Closed-form bounds for a C₂₄H₁₆ hydrocarbon with five hexagons in the Hubbard model

The molecule is C₂₄H₁₆, with the SMILES C=C1C=CC2=CC3=C4C(=CC=C3)C(C3=CC=CC=C3)=CC=C4C2=C1. Its 24 carbons, numbered in that order, have one π orbital each, and the 28 bonds are 1–2–…–12, 13–14–…–19, 20–21–22–23–24, 2–24, 5–23, 7–12, 8–22, 9–13, 13–20 and 14–19. The Hamiltonian is H = −t Σ hᵢⱼ + U Σ nᵢ↑nᵢ↓, where hᵢⱼ = Σσ (c†ᵢσ cⱼσ + h.c.) hops along a bond. Here t = 1 and U = 3, so energies are in units of t.

We bracket E₀, the lowest energy of this finite lattice model with 24 π electrons, from the bond graph and its spectrum. Working figures are rounded, while bounds come from interval arithmetic.

Bounds are rounded outwards (lower ones down, upper ones up), and working figures to the nearest. Gaps and percentages come from the printed bounds, and a percentage after “at least” is rounded down.

The graph is bipartite, with the 12 atoms 1, 3, 5, 7, 9, 11, 14, 16, 18, 20, 22 and 24 on one sublattice and 12 on the other, so by Lieb's theorem the ground state has spin 0. Its adjacency matrix A has no zero eigenvalues, and the eigenvalues are ±x, where y = x² solves y¹² − 28y¹¹ + 337y¹⁰ − … + 36 = 0. So x = 2.5585, 2.2415, 2.0365, 1.7523, 1.6317, 1.3722, 1.1000, 1 (three times), 0.6503 and 0.1830. Dropping the repulsion gives E₀ ≥ −2Σx ≥ −33.053.

Langer and Mattis's bound splits H − 18 by spin, into two copies of Tσ + 0.75Σsᵢ(nᵢσ − ½), where Tσ is one spin's hopping and sᵢ = 2nᵢ,−σ − 1 = ±1 is conserved. With s the diagonal matrix of those signs, each is at least −½tr√(A² + 0.5625 − 0.75(As + sA)). Changing sign on one sublattice reverses only the last term, so by concavity it can be dropped:
E₀ ≥ 18 − tr√(A² + 0.5625) ≈ 18 − 2(2.6662 + 2.3636 + 2.1702 + 1.9061 + 1.7958 + 1.5638 + 1.3314 + 3×1.2500 + 0.9927 + 0.7720) = −20.6236, and the certified bound is E₀ ≥ −20.624.

Counting closed walks avoids the eigenvalues. From tr A² = 56, Jensen's inequality gives E₀ ≥ 18 − 24√(7/3 + 0.5625) ≥ −22.842. The graph has 28 bonds, 41 two-bond paths, 60 three-bond paths, nine three-armed stars and five 6-cycles, so tr A⁴ = 2×28 + 4×41 = 220 and tr A⁶ = 2×28 + 12×41 + 6×60 + 12×9 + 12×5 = 1076. The Gauss rule with these moments of y = x² has nodes at the roots of 134y² − 844y + 741, 1.05451 and 5.24400, with weights 16.67410 and 7.32590. It can only overestimate √(y + 0.5625), whose fourth derivative is negative, so E₀ ≥ −20.857, which recovers 89% of the 2.218 that Jensen lost.

For upper bounds, let the two spins fill the negative levels of −A with opposite staggered potentials ±Δ. At Δ = 0.9, with ω = √(x² + Δ²), each eigenvalue ±x contributes −x²/ω to the hopping energy and Δ/ω to the total staggered moment.

x | eigenvalues | ω | x²/ω | Δ/ω
2.5585 | 2 | 2.712 | 2.414 | 0.332
2.2415 | 2 | 2.415 | 2.080 | 0.373
2.0365 | 2 | 2.227 | 1.862 | 0.404
1.7523 | 2 | 1.970 | 1.559 | 0.457
1.6317 | 2 | 1.863 | 1.429 | 0.483
1.3722 | 2 | 1.641 | 1.147 | 0.548
1.1000 | 2 | 1.421 | 0.852 | 0.633
1.0000 | 6 | 1.345 | 0.743 | 0.669
0.6503 | 2 | 1.110 | 0.381 | 0.811
0.1830 | 2 | 0.918 | 0.036 | 0.980

The hopping energy is −27.978, and the moment per atom is m = 0.5857. Each atom's double occupancy is (1 − mᵢ²)/4, and uneven moments only lower the total, so this spin-density wave's repulsion is at most 18(1 − m²) ≈ 11.825, and E₀ ≤ −16.153. A self-consistent unrestricted determinant reaches −16.246, with |n↑ − n↓| = 0.82 (1), 0.63 (6, 24), 0.61 (3), 0.60 (4, 10, 12), 0.59 (21), 0.58 (15, 19, 20), 0.57 (17), 0.56 (11, 16, 18), 0.51 (13), 0.48 (2, 14, 22, 23), 0.47 (5, 9) and 0.46 (7, 8) on the atoms in brackets.

The free determinant Φ can also be mixed with Σ(nᵢ↑ − ½)(nᵢ↓ − ½)Φ. Φ's bond orders pᵢⱼ = (sign A)ᵢⱼ run from 0.397 on 13–14 to 0.801 on 3–4. Before rounding, they have Σp⁴ = 4.079 over all pairs and Σp³ = 6.236 over bonds. By Wick's theorem the new state has norm² v = (24 + 2×4.079)/16 = 2.010, and lies (33.052 + 2×6.236)/(4v) = 5.662 above Φ. This two-state mixture has about −15.052 + 2.831 − √(2.831² + 9v), and gives E₀ ≤ −17.330.

A product of singlets puts the six-electron ground state on the hexagons {2, 3, 4, 5, 23, 24}, {7, 8, 9, 10, 11, 12} and {14, 15, 16, 17, 18, 19} (at most −4.4333 each) and the two-electron one on 13–20 and 21–22 (1.5 − √6.25 = −1.0000 each), and leaves one electron on each of atoms 1 and 6. The other eight bonds average to zero, so E₀ ≤ −15.299.

With the two-state mixture, −20.624 ≤ E₀ ≤ −17.330, a gap of 19% of that state's binding energy from separate atoms. A matrix-product state of bond dimension 200 reaches −18.711, so at least 41% of that gap is on the upper side. Redoing the closed-form constructions at other U, with Δ retuned (to 0, the free determinant, for U ≤ 1), gives:

U | E₀ ≥ | ≤ spin-density wave | ≤ two-state mixture | ≤ product of singlets | gap to the best of these
0.5 | −30.265 | −30.052 | −30.139 | −25.356 | 0.42%
1 | −27.841 | −27.052 | −27.387 | −22.926 | 1.7%
2 | −23.810 | −21.092 | −22.227 | −18.700 | 7.1%
4 | −18.077 | −12.826 | −12.559 | −12.662 | 41%
8 | −11.748 | −6.833 | 6.090 | −7.088 | 66%
16 | −6.625 | −3.478 | 42.921 | −3.673 | 80%